Counting the levels of NeH¹⁰⁺ under −4.5 at R = 4

An electron in ℝ³ has H = −½Δ − 10/r_A − 1/r_B in atomic units, with A and B fixed 4 apart. How many states, not counting spin, lie below E = −4.5?

Intervals for energies are rounded outwards (lower ends down, upper ends up). The percentage comes from the printed numbers.

The united atom, of charge 11, has n < 11/3 there, or 1 + 4 + 9 = 14 states. The classical phase space holds 13.5. None of this is a proof.

With ξ = (r_A+r_B)/4, η = (r_B−r_A)/4 and axial angular momentum ±m, 2r_Ar_B(H + 4.5) splits into
X = −∂(ξ²−1)∂ + m²/(ξ²−1) + 36(ξ²−1) − 44ξ and Y = −∂(1−η²)∂ + m²/(1−η²) + 36(1−η²) − 36η.
Its positive prefactor keeps the number of negative directions, so each pair of eigenvalues with αᵢ + βⱼ < 0 is one level under −4.5, whose united-atom name has l = j+m and n = i+l+1. On Laguerre and Legendre series X and Y are diagonal plus squares. Dropping all squares gives αᵢ ≥ 12(2i+m+1) − m²/4 − 484/9 and βⱼ ≥ l(l+1) − 36. Keeping the squares among the first N and L coefficients raises these floors, and setting the other coefficients to zero gives ceilings. That brackets the number of levels at each m:
N | L | m=0 | m=1 | m=2 | m≥3 | states | time
0 | 0 | 0–23 | 0–16 | 0–10 | 0–8 | 0–91 | 2 ms
2 | 3 | 3–17 | 2–10 | 1–4 | 0–2 | 9–49 | 20 ms
3 | 5 | 5–11 | 3–5 | 1 | 0 | 13–23 | 10 ms
4 | 7 | 6–7 | 3 | 1 | 0 | 14–15 | 20 ms
5 | 9 | 6 | 3 | 1 | 0 | 14 | 20 ms

Here are the eigenvalues, each certified to a unit in its last place, and the last β with which each α has a negative sum. All of them grow with m, so the first empty m ends the list.
m = 0: α = −35.0, −14.1, 11.0, 39.4, …; β = −22.2, 4.0, 26.2, 41.7, …. −35.0 pairs up to 26.2 (1sσ to 3dσ); −14.1 pairs up to 4.0 (2sσ, 3pσ); 11.0 pairs up to −22.2 (3sσ).
m = 1: α = −25.7, −2.5, 24.3, …; β = −8.2, 16.2, 36.0, …. −25.7 pairs up to 16.2 (2pπ, 3dπ); −2.5 pairs up to −8.2 (3pπ).
m = 2: α = −16.2, 9.0, …; β = 6.0, 28.5, …. −16.2 pairs up to 6.0 (3dδ).
m = 3: α = −6.5, …; β = 20.4, …. No sum is negative.
That makes exactly 6 + 2×(3 + 1) = 14 states.

The last level in is 3sσ, in [−5.76, −5.75], and the first out is 4fσ, in [−3.60, −3.59]. Phase space was 3.6% too low.

At R = 2, X's last terms become 9(ξ²−1) − 22ξ, and Y's 9(1−η²) − 18η.
m = 0: α = −19.5, −10.1, 3.3, 19.5, …; β = −10.3, 3.9, 14.4, 19.9, …. −19.5 pairs up to 14.4 (1sσ to 3dσ); −10.1 pairs up to 3.9 (2sσ, 3pσ); 3.3 pairs up to −10.3 (3sσ).
m = 1: α = −16.1, −4.3, 10.6, …; β = −2.3, 10.3, 19.2, …. −16.1 pairs up to 10.3 (2pπ, 3dπ); −4.3 pairs up to −2.3 (3pπ).
m = 2: α = −12.4, 1.3, …; β = 6.0, 17.4, …. −12.4 pairs up to 6.0 (3dδ).
m = 3: α = −8.4, …; β = 14.9, …. No sum is negative.
That makes exactly 6 + 2×(3 + 1) = 14 states.

At R = 8, X's last terms become 144(ξ²−1) − 88ξ, and Y's 144(1−η²) − 72η.
m = 0: α = −66.8, −22.1, 26.8, 79.4, …; β = −46.1, 4.0, 50.1, 91.6, …. −66.8 pairs up to 50.1 (1sσ to 3dσ); −22.1 pairs up to 4.0 (2sσ, 3pσ); 26.8 pairs up to −46.1 (3sσ).
m = 1: α = −45.5, 1.4, 52.2, …; β = −20.1, 28.1, 72.0, …. −45.5 pairs up to 28.1 (2pπ, 3dπ); 1.4 pairs up to −20.1 (3pπ).
m = 2: α = −24.1, 24.9, …; β = 6.0, 52.2, …. −24.1 pairs up to 6.0 (3dδ).
m = 3: α = −2.6, …; β = 32.2, …. No sum is negative.
That makes exactly 6 + 2×(3 + 1) = 14 states.